Metropolis dynamics of an Ising chain with second-neighbour coupling

Each site of an infinite chain has a spin + or −. A configuration's weight has a factor 1/2 for each pair of equal neighbours and 2/3 for each equal pair at distance 2. Each site flips at the rate min(1, new weight/old weight). Bound the generator's gap Δ in equilibrium.

All bounds are rounded outwards (lower ones down, upper ones up), and the certificate's g − Σa is rounded down. The percentage width comes from the printed bounds, as does the percentage after “at least”, which is rounded down.

Minus the generator is H = Σhᵢ, where hᵢ flips site i (the dot), and is a projector times the sum g of its two rates:
context | + → − | − → + | g
++·++ | 1 | 1/9 | 10/9
++·+− −+·++ | 1 | 1/4 | 5/4
++·−+ +−·++ | 1 | 4/9 | 13/9
++·−− +−·+− −+·−+ −−·++ | 1 | 1 | 2
+−·−+ | 9/16 | 1 | 25/16
+−·−− −−·−+ | 1/4 | 1 | 5/4
−+·+− | 1 | 9/16 | 25/16
−+·−− −−·+− | 4/9 | 1 | 13/9
−−·−− | 1/9 | 1 | 10/9

Path coupling gives Δ ≥ κ if a one-site difference between two copies always heals faster, by κ, than it spreads. It spreads to a neighbour at the difference of that neighbour's two flip rates. The worst contexts, one for each net rate:
context | healing rate | spreading rates at offsets −2,−1,1,2 | net
+++−·−++− | 25/16 | 0, 3/4, 3/4, 5/9 | −71/144
++−+·−−++ | 13/9 | 5/36, 3/4, 5/9, 5/9 | −5/9
++−−·−++− | 5/4 | 5/9, 0, 3/4, 5/9 | −11/18
++−−·+−+− | 13/9 | 5/9, 5/9, 3/4, 5/16 | −35/48
+−−+·+−−+ | 25/16 | 5/9, 3/4, 3/4, 5/9 | −151/144
So it fails.

On 2 free sites (in parentheses) between fixed ones, the slowest blocks of H are
++(++,+−,−+,−−)++ (and 1 more with this spectrum): [[18,−9,−9,0], [−1,10,0,−9], [−1,0,10,−9], [0,−4,−4,8]]/9, characteristic polynomial x(9x − 10)(81x² − 324x + 314), eigenvalues 0, 10/9, (18 − √10)/9, (18 + √10)/9
++(++,+−,−+,−−)−+ (and 3 more with this spectrum): [[288,−144,−144,0], [−64,208,0,−144], [−36,0,117,−81], [0,−144,−144,288]]/144, characteristic polynomial x(x − 2)(144x² − 613x + 494), eigenvalues 0, 1.08, 2, 3.18
++(++,+−,−+,−−)−− (and 1 more with this spectrum): [[8,−4,−4,0], [−4,8,0,−4], [−1,0,2,−1], [0,−4,−4,8]]/4, eigenvalues 0, 1, 2, 7/2
+−(++,+−,−+,−−)+− (and 1 more with this spectrum): [[288,−144,−144,0], [−81,162,0,−81], [−64,0,128,−64], [0,−144,−144,288]]/144, eigenvalues 0, 1, 2, 217/72

On 3 free sites, the slowest blocks of H are
++(+++,++−,+−+,+−−,−++,−+−,−−+,−−−)+− (and 3 more with this spectrum): [[432,−144,−144,0,−144,0,0,0], [−36,324,0,−144,0,−144,0,0], [−16,0,304,−144,0,0,−144,0], [0,−64,−144,352,0,0,0,−144], [−16,0,0,0,304,−144,−144,0], [0,−36,0,0,−81,198,0,−81], [0,0,−64,0,−64,0,192,−64], [0,0,0,−144,0,−144,−144,432]]/144, eigenvalues 0, 1.00, 1.28, 2.20, 2.49, …
+−(+++,++−,+−+,+−−,−++,−+−,−−+,−−−)−+ (and 1 more with this spectrum): [[432,−144,−144,0,−144,0,0,0], [−64,272,0,−64,0,−144,0,0], [−81,0,243,−81,0,0,−81,0], [0,−144,−144,324,0,0,0,−36], [−64,0,0,0,272,−144,−64,0], [0,−144,0,0,−144,304,0,−16], [0,0,−144,0,−144,0,324,−36], [0,0,0,−144,0,−144,−144,432]]/144, eigenvalues 0, 0.993, 1.38, 2.28, 2.76, …

A short certificate, checked exactly, is M = 0.5{h₁,h₂} + 0.5{h₂,h₃} + {h₁,h₃} + ΣᵢΣ_P aᵢ(P) g(P) Pᵢ ≥ 0, where h = Σg(P) P, with one projector P for each context:
context | g | a₁, a₂, a₃ | g − Σa
++·++ | 10/9 | 0.3, −0.25, 0.27 | 0.791
++·+− | 5/4 | 0.25, 0.2, 0.01 | 0.79
++·−+ | 13/9 | 0.1, 0.24, 0.31 | 0.794
++·−−, −−·++ | 2 | 0.5, 0.2, 0.51 | 0.79
+−·++ | 13/9 | 0.32, 0.24, 0.09 | 0.794
+−·+− | 2 | 0.42, 0.35, 0.44 | 0.79
+−·−+, −+·+− | 25/16 | 0.3, 0.17, 0.3 | 0.7925
+−·−− | 5/4 | 0.1, 0.15, 0.21 | 0.79
−+·++ | 5/4 | 0.1, 0.1, 0.26 | 0.79
−+·−+ | 2 | 0.42, 0.37, 0.42 | 0.79
−+·−− | 13/9 | 0.3, 0.24, 0.11 | 0.794
−−·+− | 13/9 | 0.1, 0.25, 0.3 | 0.794
−−·−+ | 5/4 | 0.25, 0.15, 0.06 | 0.79
−−·−− | 10/9 | 0.3, −0.3, 0.32 | 0.791
The anticommutators have total weight 1 at each distance up to 2, as in H², and farther terms commute and have products ≥ 0. So the translates of M add up to at most H² − 0.79H, and Δ ≥ 0.79.

The transfer matrix on ++, +−, −+, −− is [[2,6,0,0], [0,0,4,3], [3,4,0,0], [0,0,6,2]]/6. From (18x² + 6x + 5)(18x² − 18x − 5) = 0 its top eigenvalue is (3 + √19)/6, with left vector (1, 1.786, 1.786, 1) and right (1, 0.8931, 0.8931, 1). Unrounded, these give P(+++) = 0.0524, P(++−) = 0.140, P(+−+) = 0.167, P(+−−) = 0.140, P(−++) = 0.140, P(−+−) = 0.167, P(−−+) = 0.140, P(−−−) = 0.0524, which add up to 1 before rounding.

Upper bounds. A test function Σₓe^(ikx)uₓ gives Δ ≤ f/S, its Dirichlet form over its variance, per site. Below, [w] is 1 where the string w occurs and 0 elsewhere. For u = spin at k = 2π/3, f sums probability × rate × |change|² over one direction of each move that contributes: ++(−→+)++ 0.0348 × 1/9 × 4; ++(−→+)+− 0.0414 × 1/4 × 4; ++(−→+)−+ 0.0466 × 4/9 × 4; ++(−→+)−− 0.0174 × 1 × 4; −+(−→+)++ 0.0414 × 1/4 × 4; −+(−→+)+− 0.0494 × 9/16 × 4; −+(−→+)− 0.0763 × 1 × 4; −(−→+)− 0.0524 × 1 × 4; +−(−→+)++ 0.0466 × 4/9 × 4; +−(−→+)+− 0.0555 × 1 × 4; −−(−→+)+ 0.0381 × 1 × 4. S is the Fourier sum of the covariances at all distances, and both come from unrounded values. The best few distinct bounds from each length of string, with k the best multiple of π/2 or π/3 for each u:
u | mean | covariance at distance 0, 1, … | k | S | f | Δ ≤
spin | 0 | 1.00, −0.229, −0.122 | 2π/3 | 1.522 | 1.334 | 0.877
[++] | 0.193 | 0.156, 0.0152, −0.0229 | π/2 | 0.210 | 0.333 | 1.59
[+−] | 0.307 | 0.213, −0.0945, −0.00366 | 2π/3 | 0.353 | 0.448 | 1.27
[++−] | 0.140 | 0.121, −0.0197, −0.0197 | π/2 | 0.1651 | 0.3018 | 1.83
[+−+] | 0.167 | 0.139, −0.0279, 0.0214 | π | 0.223 | 0.337 | 1.52
[+−−+] | 0.102 | 0.0917, −0.0104, −0.0104, 0.00802 | 2π/3 | 0.1304 | 0.2329 | 1.79
Optimizing u on 3, 4, 5, 7, 9 sites (4, 8, 16, 64, 256 parameters, 0.5 s) gives Δ ≤ 0.8706, 0.8671, 0.8628, 0.8626, 0.8626 at k = 31π/48.

Lower bounds. Let εₘ be the least nonzero level of m consecutive terms with the worst fixed boundary. Terms more than 2 apart commute, so their products are ≥ 0, and ‖h‖ ≤ 2. Squaring the block and adding its translates, as Knabe did, then gives Δ ≥ (mεₘ − 2² × 2)/(m − 2), which no length below makes positive. More flexibly, a semidefinite program makes Σᵢⱼhᵢhⱼ/(m − |i − j|) − γΣhᵢ/m + Y⊗1 − 1⊗Y ≥ 0 on the block, where Y acts on the excited states of m − 1 terms, within each class of strings that they connect. Over all translates Y cancels and only distant products are missing, so H² ≥ γH and Δ ≥ γ.
m | largest matrix | εₘ ≥ | that boundary | unknowns in Y | γ | seconds
3 | 8 | 0.9930 | +−…−+ | 96 | 0.822 | 0.06
4 | 16 | 1.024 | ++…−+ | 448 | 0.847 | 0.1
5 | 32 | 0.9545 | +−…+− | 1920 | 0.8606 | 3
6 | 64 | 0.9531 | +−…−+ | – | not run | 0.06
7 | 128 | 0.9422 | +−…−+ | – | not run | 0.2
8 | 256 | 0.9209 | +−…+− | – | not run | 0.7

What mattered at m = 5. Each version of that inequality is limited by a worst block state (uncertified), whose products at distance 0, 1, … add up to about the best γ, in units of its energy. With Y = 0 it has 15, 35, <1, 35, 15% of its energy on successive terms (averaged over degenerate states), whereas Y forces equal shares.
version | % of its energy in the leading contexts | products by distance | γ
Y = 0 | +−·+−: 12, −+·−+: 12, +−·−+: 12, −+·+−: 12, the rest: 51 (100% in all before rounding) | 1.615, −0.599, −0.298, 0.004, 0.0002 | 0.722
no products beyond distance 2 | +−·+−: 13.1, −+·−+: 13.1, +−·−+: 10.5, −+·+−: 10.5, the rest: 52.8 | 1.620, −0.434, −0.346 | 0.840
full | +−·+−: 14, −+·−+: 14, +−·−+: 10, −+·+−: 10, the rest: 52 | 1.637, −0.436, −0.352, 0.008, 0.005 | 0.8606

So 0.8606 ≤ Δ ≤ 0.8626, a width of 0.23% of the upper bound. The level ε₈ exceeds Δ by at least 6.7%.